A massless particle in a rounded cone in one dimension: local-energy bounds for a nonlocal operator

In the continuum in one dimension (ħ = c = 1), H = |p| + V(r), where |p| = √(−∇²), r = |x| and V = 25√(1 + r²). Bound the lowest level E for even parity and odd parity. Gaps are relative to the kinetic energy.

Bounds are rounded outwards (lower ones down, upper ones up). Gaps come from the printed numbers.

Dividing out x turns the odd sector into the radial problem in D = 3 dimensions, and the even one has D = 1. The kernel of |p| is negative off the diagonal, so Barta's inequality survives: E ≥ inf L, with L = V + (|p|ψ)/ψ, for any positive ψ. Take ψ = z^h Q(z), with z = a²/(a² + r²), h = (D + 1)/2 and a polynomial Q. Since z^h is the Poisson kernel, |p| acts on it by a derivative in a, and further derivatives give |p|z^(h+j) = z^h Tⱼ(z)/a, with T₀ = 2hz − 1 and Tⱼ₊₁ = Tⱼ + [Tⱼ/2 − (1 − z)(hTⱼ + zTⱼ′)]/(h + j). For each number of terms, a is chosen anew and linear programs choose Q, which is rounded to integers, and interval arithmetic proves each infimum. The tables show L at a few radii, the Ritz upper bound from the same functions, and the gap between the two bounds.

For even parity, D = 1, and the recursion starts with T₀ = −1 + 2z, T₁ = −1/2 − 2z + 4z², T₂ = −3/8 − 3z/4 − 3z² + 6z³ and T₃ = −5/16 − z/2 − z² − 4z³ + 8z⁴.
- a = 0.5 and Q = 1 give L = V + (−2 + 4z) ≥ 26.94, tightest at r ≈ 0.19. This ψ has ⟨|p|⟩ = 1 and ⟨V⟩ ≈ 27.203.
- a = 0.6 and Q = 1 + 2z give L = V + (−10 − 10z + 40z²)/(3Q) ≥ 27.06, tightest at r ≈ 0.26.
- a = 0.8 and Q = 1 + 7z + 130z² give L = V + (−1065 − 2190z − 7240z² + 15600z³)/(16Q) ≥ 27.245, tightest at r ≈ 0.28.
- a = 1 and Q = 1 + 780z − 2927z² + 4920z³ give L = V + (−6647 − 14582z + 55848z² − 297936z³ + 314880z⁴)/(8Q) ≥ 27.3169, tightest at r ≈ 0.24.
- a = 1 and Q = 9 − 62z + 1037z² − 2791z³ + 4990z⁴ − 1662z⁵ give L ≥ 27.3248, tightest at r ≈ 0 and 0.36.
terms | L(0.03) | L(0.1) | L(0.2) | L(0.4) | L(1) | lower | upper | gap | lower bound's time
1 | 27.00 | 26.97 | 26.94 | 27.36 | 34.16 | 26.94 | 28.203 | 83% | 7 ms
2 | 27.22 | 27.18 | 27.09 | 27.24 | 33.21 | 27.06 | 27.336 | 18% | 0.2 s
3 | 27.310 | 27.295 | 27.260 | 27.299 | 29.790 | 27.245 | 27.3261 | 5.3% | 0.2 s
4 | 27.3233 | 27.3213 | 27.3175 | 27.3286 | 27.3617 | 27.3169 | 27.32539 | 0.55% | 0.3 s
6 | 27.32484 | 27.32496 | 27.32509 | 27.32490 | 27.3356 | 27.3248 | 27.325206 | 0.027% | 0.4 s
With up to eight terms Ritz reaches 27.325204, which leaves a gap of 0.026% of the kinetic energy, itself about 1.53.

For odd parity, D = 3, and the recursion starts with T₀ = −1 + 4z, T₁ = −1/4 − 2z + 6z², T₂ = −1/8 − z/2 − 3z² + 8z³ and T₃ = −5/64 − z/4 − 3z²/4 − 4z³ + 10z⁴.
- a = 0.5 and Q = 1 give L = V + (−2 + 8z) ≥ 29.8, tightest at r ≈ 0.41. This ψ has ⟨|p|⟩ = 3 and ⟨V⟩ ≈ 27.717004.
- a = 0.4 and Q = 7 − 4z give L = V + (−15 + 90z − 60z²)/Q ≥ 29.9, tightest at r ≈ 0.44.
- a = 1 and Q = 27 − 94z + 94z² give L = V + (−61 + 996z − 3384z² + 3008z³)/(4Q) ≥ 30.17, tightest at r = 0.
- a = 0.8 and Q = 44 − 288z + 652z² − 255z³ give L = V + (−10745 + 156720z − 1117680z² + 1995520z³ − 816000z⁴)/(256Q) ≥ 30.304, tightest at r ≈ 0 and 0.42.
- a = 1 and Q = 12 − 245z + 2198z² − 7153z³ + 11258z⁴ − 4023z⁵ give L ≥ 30.3164, tightest at r ≈ 0 and 0.43.
terms | L(0.06) | L(0.2) | L(0.4) | L(0.8) | L(2) | lower | upper | gap | lower bound's time
1 | 30.93 | 30.39 | 29.80 | 32.26 | 54.37 | 29.8 | 30.718 | 26% | 7 ms
2 | 30.11 | 30.39 | 29.93 | 32.11 | 54.20 | 29.9 | 30.545 | 19% | 0.2 s
3 | 30.18 | 30.19 | 30.24 | 30.40 | 56.46 | 30.17 | 30.382 | 6.1% | 0.2 s
4 | 30.307 | 30.313 | 30.305 | 30.338 | 54.57 | 30.304 | 30.3203 | 0.47% | 0.3 s
6 | 30.3168 | 30.3182 | 30.3166 | 30.3221 | 33.991 | 30.3164 | 30.31825 | 0.053% | 0.5 s
With up to eight terms Ritz reaches 30.31824, which leaves a gap of 0.053% of the kinetic energy, itself about 3.48.

The step from even parity to odd parity is between 2.9911 and 2.9935.